Temple and Schur bounds for Fe₅ as a sulfide-bridged cubane with a dangling site

Sites 1, 2, 3 are Fe³⁺ (s = 5/2); sites 4, 5 are Fe²⁺ (s = 2). H = Σ J Sᵢ·Sⱼ over 7 bonds (model values, cm⁻¹):
J = 450 on 1–2, 1–3
J = 400 on 2–3
J = 150 on 4–5
J = 100 on 1–4, 2–4, 3–4
Bound E(S), the lowest energy of total spin S, and find the ground state's spin.

Bounds are rounded outwards (lower ones down, upper ones up), and the terms of Schur's sum are rounded up. Errors and differences come from the printed numbers.

With S(…) summing spins, H is H₀ = 400 S₂·S₃ + 450 S₁·S(2,3) + 100 S(1,2,3,5)·S₄ plus V = 50 S₄·S₅. If S(2,3), S(1,2,3) and S(1,2,3,5) have spins a, b and c, H₀ has Kambe's levels ε = −25 a(a+1) + 225 b(b+1) − 50 c(c+1) + 50 S(S+1) − 5768.75. Also 50 S₄·S₅ ≥ −50×2×(2 + 1) = −300.

By Weyl, a sector's nth level is at least its nth ε − 300; ρ is this bound for n = 2. Its first Kambe state has ⟨H⟩ = η ≥ E, where each bond of V adds J × projection factors × the dot product of the groups it joins. V's squared elements w to other states follow from 6j symbols, and only nonzero ones are listed. Temple gives E ≥ η − Σw/(ρ − η) if η < ρ. The Schur complement gives E ≥ L if L < ρ and Σ w/(ε − 300 − L) ≤ η − L.

S = 1/2, 38 multiplets: (a, b, c) = (3, 1/2, 5/2) at ε = −6300, (2, 1/2, 5/2) at −6150, (3, 1/2, 3/2) at −6050, (2, 1/2, 3/2) at −5900, …
  η = −6300 + 50×(4/5)×(−7) = −6580, and ρ = −6450.
  To (3, 1/2, 3/2) at −6050: w = 50²×6/25 = 600
  Temple: E ≥ −6580 − 600/130 ≥ −6584.62.
  Schur: L = −6582.58 works, as 600/232.58 ≤ 2.58 ≤ 2.58.

S = 3/2, 70 multiplets: (a, b, c) = (3, 1/2, 5/2) at ε = −6150, (4, 3/2, 7/2) at −6025, (2, 1/2, 5/2) at −6000, (3, 1/2, 3/2) at −5900, …
  η = −6150 + 50×(4/5)×(−11/2) = −6370, and ρ = −6325.
  To (3, 1/2, 3/2) at −5900: w = 50²×21/25 = 2100
  Temple: E ≥ −6370 − 2100/45 ≥ −6416.67.
  Schur: L = −6381.57 works, as 2100/181.57 ≤ 11.566 ≤ 11.57.

Diagonalization certifies −6582.28757 ≤ E(1/2) ≤ −6582.28756. Errors from that upper end, relative to η − E ≈ −6580 + 6582.28756 = 2.28756, with Schur and Ritz keeping the lowest Kambe states exactly:
  Weyl: ≥ −6600 (774%)
  Temple: ≥ −6584.62 (102%)
  1 to 2 states: ≥ −6582.58 (13%), ≤ −6580 (100%)
  3 states: ≥ −6582.28757 (<0.01%), ≤ −6582.28756 (<0.01%)

For other spins Weyl gives E(5/2) ≥ −6200 from (3, 1/2, 5/2), E(7/2) ≥ −5850 from (3, 1/2, 5/2), E(9/2) ≥ −5400 from (3, 1/2, 5/2), and no less for the rest. So S = 1/2 is lowest, by between −6381.57 + 6582.28756 = 200.71756 and −6370 + 6582.28757 = 212.28757 cm⁻¹.